Ground state of a quantum graph with one independent loop and four Dirichlet ends

The wires are AC, BD, BE, CF, DE, CO of length 1; AB, AO, DO, EO of length 3. On each, the Hamiltonian is −d²/dx². At an end marked O, ψ = 0. At the vertices A to F, ψ is continuous and its outgoing slopes add up to zero. Bound the lowest level λ₁.

Bounds are rounded outwards (lower ones down, upper ones up), and the tabulated energies are rounded up. Gaps come from the printed bounds.

The total length is 18, and cutting CF would isolate a part from O, so rearrangement onto an interval with one free end gives λ₁ ≥ π²/1296 ≥ 0.00761.

The torsion function w solves −w″ = 1. Its vertex values, named after the vertices, obey Σ(own − neighbour's)/ℓ = Σℓ/2, summed over a vertex's wires, of lengths ℓ:

10A − 2B − 6C = 21
−2A + 14B − 6D − 6E = 15
−2A + 6C − 2F = 3
−6B + 14D − 6E = 15
−6B − 6D + 14E = 15
−2C + 2F = 1

So (A, B, C, D, E, F) = (420, 633, 272, 591, 591, 303)/62.

wire | ℓ | w, with x from the first end | maximum | ∫w | ∫w²
AB | 3 | 210/31 + 82x/31 − x²/2 | 10.273 at x = 82/31 | 27.73 | 259.528
AC | 1 | 210/31 − 117x/62 − x²/2 | 210/31 at A | 5.66 | 32.557
BD | 1 | 633/62 − 11x/62 − x²/2 | 10.21 at B | 9.95 | 99.128
BE | 1 | 633/62 − 11x/62 − x²/2 | 10.21 at B | 9.95 | 99.128
CF | 1 | 136/31 + x − x²/2 | 4.887 at F | 4.72 | 22.305
DE | 1 | 591/62 + x/2 − x²/2 | 9.657 at x = 1/2 | 9.62 | 92.461
AO | 3 | 210/31 − 47x/62 − x²/2 | 210/31 at A | 12.41 | 63.157
CO | 1 | 136/31 − 241x/62 − x²/2 | 136/31 at C | 2.28 | 6.789
DO | 3 | 591/62 − 52x/31 − x²/2 | 9.532 at D | 513/31 | 114.337
EO | 3 | 591/62 − 52x/31 − x²/2 | 9.532 at E | 513/31 | 114.337

For a positive function, the least value of −w″/w is a lower bound (Barta), so λ₁ ≥ 1/max w ≥ 0.09734. As a trial state, w gives λ₁ ≤ ∫w/∫w² ≈ 115.42/903.73, at most 0.1278.

A bound on λ₂ comes from the trace of the Green function. Between vertices it is the inverse R of the conductance matrix, and 310R has the lower triangle

A: 300
B: 120 420
C: 150 60 230
D: 90 315 45 399
E: 90 315 45 306 399
F: 150 60 230 45 45 540

Setting ψ = 0 at all vertices lowers no level, and reduces Σ1/λₙ by T = Σℓ(Rᵤᵤ + Rᵤᵥ + Rᵥᵥ)/3 = (2520 + 680 + 1134 + 1134 + 1000 + 1104 + 900 + 230 + 1197 + 1197)/930 = 5548/465. It leaves the lowest levels π²/9 and π²/9. So 1/λ₁ ≤ T + 9/π², or λ₁ ≥ 0.07786, and 1/λ₂ ≤ T + 18/π² − 1/0.1278, or λ₂ ≥ 0.168.

With more digits, the energy of w is 115.419/903.725 ≈ 0.127715, and its variance is 18/903.725 − 0.127715² ≈ 0.0036064. Temple's bound is 0.127715 − 0.0036064/(0.168 − 0.127715), so λ₁ ≥ 0.0381, no better than Barta's 0.09734. Each further step solves −v″ = w and replaces w by v. The table gives its energy and variance, and Temple's bound both with λ₂ ≥ 0.168 and with λ₂ ≥ 0.345, which an exact count of levels proves.

step | upper | variance | lower, with 0.168 | with 0.345 | smaller gap/upper | time so far
1 | 0.12772 | 0.003606 | 0.0381 | 0.1111 | 13% | <1 ms
2 | 0.12422 | 7.8×10⁻⁵ | 0.12243 | 0.12386 | 0.29% | 1 ms
3 | 0.1239763 | 7.4×10⁻⁶ | 0.123808 | 0.123942 | 0.028% | 3 ms
4 | 0.12394842 | 9.0×10⁻⁷ | 0.1239279 | 0.1239443 | 0.0033% | 4 ms